Flux 0 or π in the extended Hubbard model on a chain with triangles, 8-rings and five sites per cell

Spin-½ electrons move on an infinite one-dimensional lattice with sites A, B, C, D and E in each cell. Each cell's bonds, with the far end's cell offset in brackets, are of four types:
  α: A–E, E–A(1)
  β: B–D
  γ: B–E, D–E
  δ: C–B(1), D–C(1)
Coordination numbers are 2 for A and C, 3 for B and D, and 4 for E.

  H = Σ_bonds [−t T_ij + V n_i n_j] + Σ_sites U d_i,

with T_ij = Σ_σ (c†_iσ c_jσ + h.c.), n_i = n_i↑ + n_i↓ and d_i = n_i↑ n_i↓. Here t = 1, V = 2 and U = 8. In a second model t has the opposite sign on D–E and E–A(1), in every cell. Which has the lower ground-state energy per site e, at n = 4/5, 1, 6/5, 8/5 and 9/5 electrons per site?

Bounds are rounded outwards (lower ones down, upper ones up). Gaps come from the printed numbers.

Only the product of signs around a ring matters. The mean diagonal element of the k-th power of the matrix −t_ij sums closed walks of k steps. For k = 2 to 5 it is 2.8, −1.2, 14 and −14 in the first model, and 2.8, 1.2, 14 and 14 in the second, so rings of three sites tell them apart.

Lower bounds come from Anderson's argument. In a symmetry-averaged state equivalent terms have equal means, so one cell of H − μ Σ n_i has the same mean as any cluster operator h with the same total coefficient for each type of term. That mean is at least the lowest level of h over all particle numbers, or the sum of these if several clusters share h. The equivalent sites are B ~ D. In the second model the symmetries may change signs of c, so within a type a hopping on a reversed bond counts with a minus sign. The coefficients are optimized on the sites B0 D0 E0 C1 (I) and A0 E0 A1 E1 (II), and then on C0 A1 B1 D1 E1 A2 C2, there with T_ij and S_i·S_j allowed on further pairs (S_i the spin at i), in 1 s a point. Sites are named by position, so B1 is site B of cell 1. Upper bounds are from matrix-product states of bond dimension up to 56. The gap between the two is given relative to the energy that the upper bound gains over uncorrelated sites, filled at random so as to minimize just the on-site terms.

For the first model at n = 6/5, with sites numbered from 1 as listed, the coefficients on four sites, at μ = 13.12, round to
  h on I = −T_12 − 0.57 T_13 − 1.43 T_23 − 2 T_24 + 2.12 d_1 + 13.88 d_2 + 8 d_4 + 4.42 d_3 + 2 n_1 n_2 + 1.22 n_1 n_3 + 2.78 n_2 n_3 + 4 n_2 n_4 − 5.33 n_1 − 20.91 n_2 − 13.12 n_4 − 5.62 n_3.
  h on II = −0.11 T_12 − 0.97 T_23 − 0.92 T_34 + 0.55 d_1 + 7.45 d_3 + 2.65 d_2 + 0.93 d_4 + 0.78 n_1 n_2 + 1.85 n_2 n_3 + 1.37 n_3 n_4 − 1.23 n_1 − 11.89 n_3 − 4.94 n_2 − 2.56 n_4.
With 0, 1, 2, … electrons the lowest levels are about 0.00, −21.58, −32.85, −36.95, −38.962, −38.965, −37.97, −33.05, −21.54 on I; 0.00, −12.11, −17.57, −18.80, −19.353, −19.348, −18.99, −17.33, −13.66 on II. The proved minima give e ≥ [−38.9649 − 19.3526 + 13.12 × 6]/5 ≥ 4.080. A separate certificate, not shown, has less rounded coefficients, and its own minima over all particle numbers give 4.081.

For the second, the coefficients on four sites, at μ = 12.11, round to
  h on I = −T_12 − 0.77 T_13 + 1.23 T_23 − 2 T_24 + 3 d_1 + 13 d_2 + 8 d_4 + 3.26 d_3 + 2 n_1 n_2 + 1.48 n_1 n_3 + 2.52 n_2 n_3 + 4 n_2 n_4 − 5.37 n_1 − 18.85 n_2 − 12.11 n_4 − 4.56 n_3.
  h on II = −0.18 T_12 + 0.99 T_23 − 0.83 T_34 + 0.89 d_1 + 7.11 d_3 + 3.61 d_2 + 1.13 d_4 + 1.14 n_1 n_2 + 1.65 n_2 n_3 + 1.21 n_3 n_4 − 1.86 n_1 − 10.25 n_3 − 5.24 n_2 − 2.31 n_4.
The levels are about 0.00, −19.55, −29.66, −33.01, −34.223, −34.221, −32.33, −26.66, −14.52 on I; 0.00, −10.52, −15.41, −16.91, −17.712, −17.712, −17.23, −15.10, −10.58 on II. The proved minima give e ≥ [−34.2233 − 17.7120 + 12.11 × 6]/5 ≥ 4.144. A separate certificate with less rounded coefficients gives 4.145.

The table's other lower bounds, including all those on 7 sites, come from separate certificates that are not shown. Unless stated otherwise, what follows uses the better lower bound in each row.
n | model | lower bound, 4 sites | lower bound, 7 sites | upper bound | uncorrelated sites | gap
4/5 | first | 0.347 | 0.526 | 0.666 | 1.792 | 12%
4/5 | second | 0.413 | 0.557 | 0.736 | 1.792 | 17%
1 | first | 1.846 | 2.006 | 2.245 | 2.800 | 43%
1 | second | 1.918 | 2.015 | 2.244 | 2.800 | 41%
6/5 | first | 4.081 | 4.201 | 4.387 | 5.632 | 15%
6/5 | second | 4.145 | 4.238 | 4.445 | 5.632 | 17%
8/5 | first | 10.323 | 10.380 | 10.430 | 11.968 | 3.3%
8/5 | second | 10.119 | 10.185 | 10.213 | 11.968 | 1.6%
9/5 | first | 14.281 | 14.268 | 14.288 | 15.472 | 0.59%
9/5 | second | 14.239 | 14.230 | 14.251 | 15.472 | 0.98%

The second energy minus the first lies, at
  n = 4/5: between 0.557 − 0.666 = −0.109 and 0.736 − 0.526 = 0.21, so these bounds do not decide. The trial energies differ by 0.07.
  n = 1: between 2.015 − 2.245 = −0.23 and 2.244 − 2.006 = 0.238, so these bounds do not decide. The trial energies differ by −0.001.
  n = 6/5: between 4.238 − 4.387 = −0.149 and 4.445 − 4.201 = 0.244, so these bounds do not decide. The trial energies differ by 0.058.
  n = 8/5: between 10.185 − 10.430 = −0.245 and 10.213 − 10.380 = −0.167, so the second model is lower.
  n = 9/5: between 14.239 − 14.288 = −0.049 and 14.251 − 14.281 = −0.03, so the second model is lower.
The 4-site bounds already decide n = 8/5 and 9/5.